Ground-state positivity for six Pauli strings on four qubits

Each site has a spin ½ with Pauli matrices X, Y, Z, and a string is a product of these. Without a trial state, bound ⟨O⟩ from below in every ground state, for
  (a) H = −2Z₁X₂ + X₁Z₄ + Z₁Z₄ − Y₁Y₄ + 2X₂Z₄ + 2Y₁Y₂Y₃
    O = Z₁X₂
  (b) H = 2Z₁X₂ + X₁Z₄ − 2Z₁Z₄ − Y₁Y₄ − X₂Z₄ − 2Y₁Y₂Y₃
    O = Z₁Z₄
  (c) H = Z₁X₂ + X₁Z₄ + Z₁Z₄ + Y₁Y₄ − X₂Z₄ + Y₁Y₂Y₃
    O = −Z₁Z₄

Lower bounds are rounded down. Percentages come from the rounded numbers as printed.

(a) No operator A can lower a ground state's energy E₀, so ⟨A†[H, A]⟩ = ⟨A†(H − E₀)A⟩ ≥ 0. Write Re for the Hermitian part. A commutator with H has mean 0 in any eigenstate. Take
  A₁ = Y₁X₂ + 2iZ₄ − 5Y₁Z₄ + Z₁Y₄ + 7iX₁X₂Z₄
    [H, A₁] = 12iX₁ + 2iZ₁X₂Z₄ − 22iX₁X₂Z₄ + 28Y₁Z₄ − 10iZ₁ + 4Y₁X₄ + 8iX₄ − 14Y₁X₂ − 4iZ₁X₂X₄ − 4iZ₂Y₃ + 4iX₁Y₂Y₃Y₄
    Re(A₁†[H, A₁]) = −308 + 322Z₁X₂ − 32X₁Z₄ − 192Z₁Z₄ + 8Y₁Y₄ + 178X₂Z₄ − 24X₁X₂ + 2X₂X₄ + 32X₁X₄ − 8Y₁Y₂Y₃ − 8Z₂Y₃Z₄ + 28Z₂Y₃X₄
  A₂ = 2X₁Z₂Z₄ + 6Z₁Z₂Z₄ − 2Y₁Z₂Y₄ − 7iY₂Z₄
    [H, A₂] = 24iY₂Z₄ − 28Z₁Z₂Z₄ + 28Z₂ − 8iY₁Z₂ − 8iX₁Y₂ − 24iZ₁Y₂ − 14Y₁Y₂X₄ − 8iX₂Y₃Y₄
    Re(A₂†[H, A₂]) = −336 + 340Z₁X₂ + 48X₁X₂ + 64X₁Z₄ + 352Z₁Z₄ + 42Y₁Y₄ − 384X₂Z₄ − 16Y₁Y₂Y₃ − 56X₁X₄ − 56Z₂Y₃X₄
  i[H, X₁X₂Y₄]/2 = 2Y₁Y₄ + X₂X₄ − Z₁X₂ + 2X₁X₄, whose mean is 0
Let W = 2Re(A₁†[H, A₁]) + Re(A₂†[H, A₂]) − 4(i[H, X₁X₂Y₄]/2), and compare it with O term by term:
operator | coefficient in W | in 988·O
Z₁X₂ | 2·322 + 340 − 4·(−1) = 988 | 988
X₁Z₄ | 2·(−32) + 64 = 0 | 0
Z₁Z₄ | 2·(−192) + 352 = −32 | 0
Y₁Y₄ | 2·8 + 42 − 4·2 = 50 | 0
X₂Z₄ | 2·178 − 384 = −28 | 0
X₁X₂ | 2·(−24) + 48 = 0 | 0
X₂X₄ | 2·2 − 4 = 0 | 0
X₁X₄ | 2·32 − 56 − 4·2 = 0 | 0
Y₁Y₂Y₃ | 2·(−8) − 16 = −32 | 0
Z₂Y₃Z₄ | 2·(−8) = −16 | 0
Z₂Y₃X₄ | 2·28 − 56 = 0 | 0
1 | 2·(−308) − 336 = −952 | 0
So 988·O = W + 952 + 32Z₁Z₄ − 50Y₁Y₄ + 28X₂Z₄ + 32Y₁Y₂Y₃ + 16Z₂Y₃Z₄. As ⟨W⟩ ≥ 0 and no string's mean exceeds 1 in size, ⟨O⟩ ≥ (952 − 32 − 50 − 28 − 32 − 16)/988 = 397/494 ≥ 0.8036.

Numerically (uncertified) the least mean is 0.915, of which the bound proves 88%.

(b) Squares have nonnegative means in any state. Take
  A₁ = X₄ − 11Z₁X₂X₄ − 6iX₂Y₄
    [H, A₁] = 24Z₁X₂X₄ + 12X₄ + 18iZ₁Y₄ + 2iX₁Y₄ − 12X₁X₂X₄ + 42iX₂Y₄ + 2iY₁Z₄ + 24Y₁Z₂Y₃Y₄
    Re(A₁†[H, A₁]) = −504 − 216Z₁X₂ + 588Z₁Z₄ − 74X₁Z₄ − 24X₁X₂ + 228X₂Z₄ + 2Y₁Y₄ + 144Y₁Y₂Y₃
  A₂ = 6X₁Z₄ + 3iY₁ − 5iZ₁Y₂Y₃Z₄
    [H, A₂] = 24iY₁X₂Z₄ + 20Z₂Y₃Z₄ − 6Z₁Z₄ − 10Y₁Y₂Y₃ − 24iY₁ − 32X₁Z₄ − 10Z₁Z₂Y₃ + 24iZ₁Y₂Y₃Z₄ + 12X₁X₂
    Re(A₂†[H, A₂]) = −384 − 280Z₁X₂ + 194X₂Z₄ + 210X₁Z₂Y₃ − 68X₁Z₄ + 240Z₁Z₄ + 304Y₁Y₂Y₃
  A₃ = 6Y₁ − 3iX₁Z₄ + 3iX₁X₂ − 2iZ₁Z₄ − 2Y₁X₂Z₄ − 2Y₂Y₃
    A₃†A₃ = 66 − 48Z₁Z₄ + 48Z₁X₂ + 24X₁Z₄ − 42X₂Z₄ − 24Y₁Y₂Y₃ − 12X₁Z₂Y₃ − 8X₁X₂
  i[H, Y₁]/2 = 2X₁X₂ − Z₁Z₄ − 2X₁Z₄, whose mean is 0
  i[H, X₁Y₂Y₃Z₄]/2 = 2Y₁Y₂Y₃ + X₁Z₂Y₃ − 2Z₁Z₄, whose mean is 0
Let W = Re(A₁†[H, A₁]) + Re(A₂†[H, A₂]) + 10A₃†A₃ + 52(i[H, Y₁]/2) − 92(i[H, X₁Y₂Y₃Z₄]/2):
operator | in W | in 480·O
Z₁Z₄ | 588 + 240 + 10·(−48) + 52·(−1) − 92·(−2) = 480 | 480
Z₁X₂ | −216 − 280 + 10·48 = −16 | 0
X₁Z₄ | −74 − 68 + 10·24 + 52·(−2) = −6 | 0
X₁X₂ | −24 + 10·(−8) + 52·2 = 0 | 0
X₂Z₄ | 228 + 194 + 10·(−42) = 2 | 0
Y₁Y₄ | 2 | 0
Y₁Y₂Y₃ | 144 + 304 + 10·(−24) − 92·2 = 24 | 0
X₁Z₂Y₃ | 210 + 10·(−12) − 92 = −2 | 0
1 | −504 − 384 + 10·66 = −228 | 0
So 480·O = W + 228 + 16Z₁X₂ + 6X₁Z₄ − 2X₂Z₄ − 2Y₁Y₄ − 24Y₁Y₂Y₃ + 2X₁Z₂Y₃. Thus ⟨O⟩ ≥ (228 − 16 − 6 − 2 − 2 − 24 − 2)/480 = 11/30 ≥ 0.3666.

Numerically the least mean is 0.470, of which the bound proves 78%.

(c) Take
  A₁ = 2Y₁Z₄ + 2Y₁X₂ + 5iX₁X₂Z₄
    [H, A₁] = −8iX₁X₂Z₄ − 8iX₁ − 10Y₁Z₄ + 4iZ₁ + 4iZ₁X₂Z₄ − 10Y₁X₂ + 4iX₄ − 4iZ₂Y₃
    Re(A₁†[H, A₁]) = −80 − 82Z₁X₂ − 82Z₁Z₄ − 16X₁Z₄ − 16X₁X₂ − 80X₂Z₄ − 8Y₁Y₄ − 8Y₁Y₂Y₃
  A₂ = 3Z₁Y₄ − 8iZ₁X₂X₄ − 3X₂Y₄
    [H, A₂] = 16X₂Y₄ − 12iX₄ − 16Z₁Y₄ + 6iX₁X₂X₄ + 12iZ₁X₂X₄ + 6iX₁ + 6iX₁Y₂Y₃Y₄ + 6iY₁Z₂Y₃Y₄
    Re(A₂†[H, A₂]) = −192 + 192Z₁X₂ − 200Z₁Z₄ − 18X₁Z₄ + 200X₂Z₄ − 18Y₁Y₄ − 36Y₁Y₂Y₃ + 36X₁Z₂Y₃
  i[H, Y₁]/2 = X₁X₂ − Z₁Z₄ + X₁Z₄, whose mean is 0
  i[H, X₁Y₂Y₃Z₄]/2 = −Y₁Y₂Y₃ + X₁Z₂Y₃ + Z₁Z₄, whose mean is 0
Let W = 5Re(A₁†[H, A₁]) + 2Re(A₂†[H, A₂]) + 80(i[H, Y₁]/2) − 72(i[H, X₁Y₂Y₃Z₄]/2):
operator | in W | in 962·O
Z₁Z₄ | 5·(−82) + 2·(−200) + 80·(−1) − 72 = −962 | −962
Z₁X₂ | 5·(−82) + 2·192 = −26 | 0
X₁Z₄ | 5·(−16) + 2·(−18) + 80 = −36 | 0
X₁X₂ | 5·(−16) + 80 = 0 | 0
X₂Z₄ | 5·(−80) + 2·200 = 0 | 0
Y₁Y₄ | 5·(−8) + 2·(−18) = −76 | 0
Y₁Y₂Y₃ | 5·(−8) + 2·(−36) − 72·(−1) = −40 | 0
X₁Z₂Y₃ | 2·36 − 72 = 0 | 0
1 | 5·(−80) + 2·(−192) = −784 | 0
So 962·O = W + 784 + 26Z₁X₂ + 36X₁Z₄ + 76Y₁Y₄ + 40Y₁Y₂Y₃. Thus ⟨O⟩ ≥ (784 − 26 − 36 − 76 − 40)/962 = 303/481 ≥ 0.6299.

Numerically the least mean is 0.781, of which the bound proves 81%.